Lower bounds from smaller clusters, for p p μ⁻ e⁻

Four point charges move in continuous three-dimensional space, with H = Σ pᵢ²/2mᵢ + Σᵢ<ⱼ qᵢqⱼ/rᵢⱼ and ħ = 1. Particles 1 to 4 are p, p, μ⁻, e⁻, with charges +1, +1, −1, −1 and masses 1836.15, 1836.15, 206.77, 1 in electron masses, so that energies are in hartree. Only Coulomb forces act, and nothing decays. E is the bottom of the spectrum, at zero total momentum, with identical particles symmetric in space. Labels such as 13 name groups of particles. Bound E by splitting H.

Bounds are rounded outwards (lower ones down, upper ones up), with each ν in the sums over pairs rounded down. Gaps, and percentages of them, come from the printed numbers.

If H is split into pieces, E is at least the sum of their ground energies. An attraction −g/r with kinetic energy νk²/2, where the momentum k is conjugate to the separation, has the ground energy −g²/(2ν). An isolated pair has ν = 1/mᵢ + 1/mⱼ:
attracting pairs | g | ν | energy alone
13, 23 | 1 | 1/1836.15 + 1/206.77 | −92.92
14, 24 | 1 | 1/1836.15 + 1 | −0.4997

Drop the repulsions (12, 34) and divide each particle's kinetic energy equally among its attractions. Rounded down, the pairs get ν₁₃ = ν₂₃ = 0.002690; ν₁₄ = ν₂₄ = 0.5002, so E ≥ −½[2 × 1/0.002690 + 2 × 1/0.5002] ≥ −373.75. Better, particle 1 gives all to 13; 2 gives all to 23; 3 gives 0.5 to 13 and 0.5 to 23; 4 gives 0.5 to 14 and 0.5 to 24. Then ν₁₃ = ν₂₃ = 0.002962; ν₁₄ = ν₂₄ = 0.5, and E ≥ −½[2 × 1/0.002962 + 2 × 1/0.5] ≥ −339.61.

At zero total momentum p₁ can be eliminated, and any combination Σcₙpₙ with cⱼ − cᵢ = 1 (and c₁ = 0) is conjugate to the separation of i and j. A semidefinite program picks
k₁₃ = 0.375p₂ + p₃ + 0.23p₄, ν₁₃ = 0.00386
k₁₄ = p₄, ν₁₄ = 0.5
k₂₃ = −0.375p₂ + 0.625p₃ − 0.145p₄, ν₂₃ = 0.00386
k₂₄ = p₄, ν₂₄ = 0.5
To four decimals, Σνk² is 0.0011p₂² + 0.0054p₃² + 1.0003p₄² + 0.0011p₂·p₃ + 0.0011p₂·p₄ + 0.0011p₃·p₄, and twice the kinetic energy is 0.0011p₂² + 0.0054p₃² + 1.0005p₄² + 0.0011p₂·p₃ + 0.0011p₂·p₄ + 0.0011p₃·p₄. Unrounded, the latter minus the former is positive semidefinite. So E ≥ −½[2 × 1/0.003860 + 2 × 1/0.5] ≥ −261.07.

A triple can also keep part of a repulsion. Each takes a positive part of the kinetic form, which fixes its three ν (rounded here, with their shares of the isolated values; the rest of each is spent in triples that lack that pair). Its energy is at least inf (hφ)/φ for its Hamiltonian h and any φ > 0 (Barta). Here log φ is a polynomial of 255 terms in compactified distances, and Bernstein expansions verify the infimum. With optimized shares:
134 (and likewise 234): potential −0.009/r₁₃ − 1/r₁₄ + 0.5/r₃₄, with ν₁₃ = 0.00005386 (1.0%), ν₁₄ = 0.50028296 (50%), ν₃₄ = 0.49995934 (50%). No φ was verified here, but without repulsion a splitting into pairs, with the unrounded ν, puts it above −3.486.
123: potential −0.991/r₁₃ − 0.991/r₂₃ + 1/r₁₂, with ν₁₃ = 0.005323 (99%), ν₂₃ = 0.005323 (99%), ν₁₂ = 0.001030 (95%). Its pair 13 alone would have −92.25, and the triple is above −101.310.
No attraction goes to 124. So E ≥ −2 × 3.486 − 101.310 ≥ −108.29.

Alternatively, keep all six forces. At each distance R of its nuclei, a hydrogen molecule's electrons lie above the clamped curve W(R), which includes 1/R and is bounded below separately. Let −ε(s) be the resulting lower bound on the nuclear motion sk²/2 + W, so that ε(0) = 1.1746. Let 3 and 4 play the molecule's electrons, with an inverse mass of at least a = 0.004836, and keep only the relative motion of 1 and 2, whose inverse masses, rounded down, add up to ν = 0.0010892. Scaling gives s = ν/a ≥ 0.22, and E ≥ −ε/a = −1.0567/0.004836 ≥ −218.51. Better, give a share θ of the whole potential to this molecule, with a = 0.004836, and the rest to a second, of opposite charges, in which 1 and 2 play the electrons, with inverse mass b = 0.0004478. What is left lets the nuclei vibrate with s = (0.0010892 − 2b)/a ≥ 0.04 and (1.004836 − 2a)/b ≥ 2200. So E ≥ −1.1181θ²/a − 1.0118(1 − θ)²/b, whose maximum, near θ = 0.907, is at least −209.75. The value ε = 1.0118 isn't set by the well, but is all that is proved about W beyond R = 170.

From above, 200 correlated Gaussians give E ≤ −102.72, in ball arithmetic. Relative to that energy:
pieces | E ≥ | gap | seconds
pairs, equal shares | −373.75 | 264% | –
pairs, tuned shares | −339.61 | 231% | –
pairs, mixed momenta | −261.07 | 154% | 0.03
triples | −108.29 | 5.4% | 130
one hydrogen molecule | −218.51 | 113% | –
two hydrogen molecules | −209.75 | 104% | –
Thus −108.29 ≤ E ≤ −102.72, from the row for triples. Triples close 96% of the gap that pairs leave.

The rest is uncertified. The triples' own trial energies add up to −102.90, so up to about 97% of their gap comes from bounding them, and the rest from the splitting. With the repulsions dropped, the best triples would give about −250. In the Gaussian state the repulsion is 72.7 (12) and 1.00 (34), or 47% of the pairs' gap of 158.35. Each triple's mean in that state exceeds its bound. The last column is the loss, relative to |E|, of the best splitting without that triple and its copies.
triple | mean | excess, over all copies | loss without it
134 (×2) | −0.878 | 5.216 | 1.1%
123 | −100.967 | 0.343 | 152%

The relaxations' optimal ⟨1/r⟩, beside the Gaussian state's:
pairs | coupling | pairs' optimum | triples' optimum | Gaussians
12 | +1 | dropped | 72 | 72.7
13, 23 | −1 | 259 | 140 | 139
14, 24 | −1 | 2.00 | 1.2 | 1.00
34 | +1 | dropped | 0.82 | 1.00